Is the ground state in a magnetic field rotationally symmetric?

(a) A particle in the plane has H = −∇² − BL + B²r²/4 + v, with L its angular momentum, B = 2 and v = 2r + 2/r². Let E(m) be its lowest energy with L = m. Without a field the ground state has m = 0. Prove or refute that it still has.
(b) As in (a), with v = 2r + 4/r².
(c) As in (a), with v = 2r + 16/r².

Bounds are rounded outwards (lower ones down, upper ones up). Differences and percentages come from the rounded numbers as printed.

(a) For ψ = rᵐe^(imθ)f(r) with m ≥ 0, f is a radial function in 2m + 2 dimensions with V = v + B²r²/4 − mB, and E(−m) = E(m) + 2mB.

For m = 2, V = r² + 2r − 4 + 2/r². Take f = φ = r^(5/2) e^(−7r/2), so that f′/φ = 5/(2r) − 7/2. Averaging over the normalized φ², ⟨rⁿ⁺¹⟩/⟨rⁿ⟩ = (n + 11)/7, so ⟨1/r²⟩ = 49/90, ⟨1/r⟩ = 7/10, ⟨r⟩ = 11/7 and ⟨r²⟩ = 132/49. Then
  kinetic = ⟨49/4 − 35/(2r) + 25/(4r²)⟩ = 49/4 − 49/4 + 245/72 = 245/72
  potential = ⟨r² + 2r − 4 + 2/r²⟩ = 132/49 + 22/7 − 4 + 49/45 = 6451/2205
and E(2) ≤ 245/72 + 6451/2205 = 37211/5880 < 6.33.

For m = 0, V = r² + 2r + 2/r². For real W(r), integrating ‖ψ′ + Wψ‖² by parts gives H = A†A + U, with A = d/dr + W and U = V + div W − W², where div W = W′ + W/r (it is enough to treat ψ that vanish near r = 0). As A†A ≥ 0, E(0) ≥ inf U, and a number lies under U if the difference can be written with no negative term. With W = br + a/r, U = (1 − b²)r² + 2r + 2b − 2ab + (2 − a²)/r², and inf U is largest near a = −1.00 and b = 1.00. For W = r − 1/r,
  div W = 2 and W² = r² − 2 + 1/r²
  U = 2r + 4 + 1/r²
  r²(U − 7) = 2r³ − 3r² + 1 = (r − 1)²(2r + 1) ≥ 0
so E(0) ≥ 7.

So the claim is false. Uncertified, the levels for m = 0 to 4 are 7.582, 6.421, 6.273, 6.457 and 6.740. The proved E(0) − E(2) ≥ 7 − 6.33 = 0.67 is 51% of the numerical difference.

(b) For m = 3, V = r² + 2r − 6 + 4/r². Take f = φ = r⁵ e^(−5r), so that f′/φ = 5/r − 5. Averaging over the normalized φ², ⟨rⁿ⁺¹⟩/⟨rⁿ⟩ = (n + 18)/10, so ⟨1/r²⟩ = 25/68, ⟨1/r⟩ = 10/17, ⟨r⟩ = 9/5 and ⟨r²⟩ = 171/50. Then
  kinetic = ⟨25 − 50/r + 25/r²⟩ = 25 − 500/17 + 625/68 = 325/68
  potential = ⟨r² + 2r − 6 + 4/r²⟩ = 171/50 + 18/5 − 6 + 25/17 = 2117/850
and E(3) ≤ 325/68 + 2117/850 = 727/100 = 7.27.

For m = 0, V = r² + 2r + 4/r². With W = br + a/r, U = (1 − b²)r² + 2r + 2b − 2ab + (4 − a²)/r², and inf U is largest near a = −1.48 and b = 1.00. For W = r − 3/(2r),
  div W = 2 and W² = r² − 3 + 9/(4r²)
  U = 2r + 5 + 7/(4r²)
  r²(U − 43/5) = 2r³ − 18r²/5 + 7/4 = (r − 6/5)²(2r + 6/5) + 11/500 ≥ 0
so E(0) ≥ 43/5 = 8.6.

So the claim is false. Uncertified, the levels for m = 0 to 5 are 9.119, 7.727, 7.234, 7.174, 7.299 and 7.505. The proved E(0) − E(3) ≥ 8.6 − 7.27 = 1.33 is 68% of the numerical difference.

(c) For m = 5, V = r² + 2r − 10 + 16/r². Take f = φ = r^(17/2) e^(−6r), so that f′/φ = 17/(2r) − 6. Averaging over the normalized φ², ⟨rⁿ⁺¹⟩/⟨rⁿ⟩ = (n + 29)/12, so ⟨1/r²⟩ = 4/21, ⟨1/r⟩ = 3/7, ⟨r⟩ = 29/12 and ⟨r²⟩ = 145/24. Then
  kinetic = ⟨36 − 102/r + 289/(4r²)⟩ = 36 − 306/7 + 289/21 = 127/21
  potential = ⟨r² + 2r − 10 + 16/r²⟩ = 145/24 + 29/6 − 10 + 64/21 = 659/168
and E(5) ≤ 127/21 + 659/168 = 1675/168 < 9.98.

For m = 0, V = r² + 2r + 16/r². With W = ar, U = (1 − a²)r² + 2r + 2a + 16/r², and inf U is largest near a = 0.302. For W = r/2,
  div W = 1 and W² = r²/4
  U = 3r²/4 + 2r + 1 + 16/r²
  r²(U − 47/4) = 3r⁴/4 + 2r³ − 43r²/4 + 16 = r(r − 2)²(3r/4 + 5) + (25/4)(r − 8/5)² ≥ 0
so E(0) ≥ 47/4 = 11.75.

So the claim is false. Uncertified, the levels for m = 0 to 5 are 14.146, 12.447, 11.299, 10.578, 10.157 and 9.934. The proved E(0) − E(5) ≥ 11.75 − 9.98 = 1.77 is 42% of the numerical difference.